Two protons and two neutrons in the 0d3/2 shell with a quadrupole force: bounds on the lowest I = 2, T = 0 level

Two protons and two neutrons occupy one j = 3/2 orbit, a finite basis of 8 states. In MeV,
H = −n₀ − 0.2 n₁ + 0.6 n₂ − 0.2 n₃,
where n_J counts the pairs of angular momentum J = 0, …, 3 (isospin 1 for even J, 0 for odd). The pair energies are those of a pure quadrupole–quadrupole attraction, rounded. Bound E, the lowest of the two levels with total spin I = 2 and isospin T = 0.

After allowing for any numerical error, bounds are rounded outwards (lower ones down, upper ones up). The percentage comes from the printed numbers.

⟨H⟩ depends only on the mean n_J ≥ 0, so minimizing it under any conditions that every state obeys bounds E from below. There are 4·3/2 = 6 pairs, so E ≥ 6·(−1) = −6. Written as a sum over pairs, T² fixes Y = n₀ + n₂ at T(T + 1)/2 + 3·4·2/8 = 3. Likewise I² fixes X = 2 n₁ + 6 n₂ + 12 n₃ at I(I + 1) + 4·2·j(j + 1) = 6 + 30 = 36. These sum rules give −3.600, at n₀ = 3 and n₃ = 3.

The square of the rank-k multipole operator (k = 2, …, 3) can't be negative. Recoupled into pairs, it is G_k = 4 + 2 Σ R_k(J) n_J ≥ 0, with R_k(J) = −4(−1)^J{3/2 3/2 J; 3/2 3/2 k} (a 6j symbol). The isovector one (k ≥ 1) is G′_k = 12 + 2 (Σ_(J even) − 3 Σ_(J odd)) R_k(J) n_J ≥ 0. The SO(5) quasi-spin Casimir gives n₀ = [(4 − v)(10 − v)/4 + t(t + 1)]/4 at seniority v and reduced isospin t. State counting allows (v, t) = (2, 1) and (4, 0), with n₀ = 3/2 and 0, so n₀ ≤ 3/2.

Of these 6 inequalities the minimum violates three. Each step imposes the violated one that raises the bound most.
1. Imposing n₀ ≤ 3/2 gives E ≥ −1.2000, at n₀ = 3/2, n₁ = 9/10, n₂ = 3/2 and n₃ = 21/10. In its place, G₃ (which was −1.8) would give −2.320 and G′₁ (which was −4.8) would give −2.400.
Now all 6 hold. The linear program's multipliers give a certificate, in which no term after the first is negative in this sector. Using Σ n_J = 6,
H = −1.2 + 1.6 (3/2 − n₀) + 0.8 (Y − 3) ≥ −1.2.
Leaving out one group at a time, the linear program falls to −2.320 without seniority, and can spare the G′_k, the even-rank G_k or the odd-rank G_k.

Trial states in this sector bound E from above. The best I = 2, T = 0 vector in 5 determinants (5 ms), with n_J ≈ 1.50, 0.90, 1.50, 2.10, gives E ≤ −1.1999. Before rounding, the best vector is within 10⁻⁶ MeV of the linear program (<1 ms), so −1.2000 ≤ E ≤ −1.1999 MeV. The sum rules alone fell short by 150% of the 1.5999 MeV of binding below 0.4000, the mean energy of all T = 0 states.

For 4 nucleons and I = 2, each isospin has its own value of Y, and so its own lower bound and upper bound:
T | levels | linear program | E ≤
0 | 2 | −1.20 | −1.19
1 | 1 | 0.40 | 0.41
This proves that T = 0 lies lowest, by at least 1.59 MeV.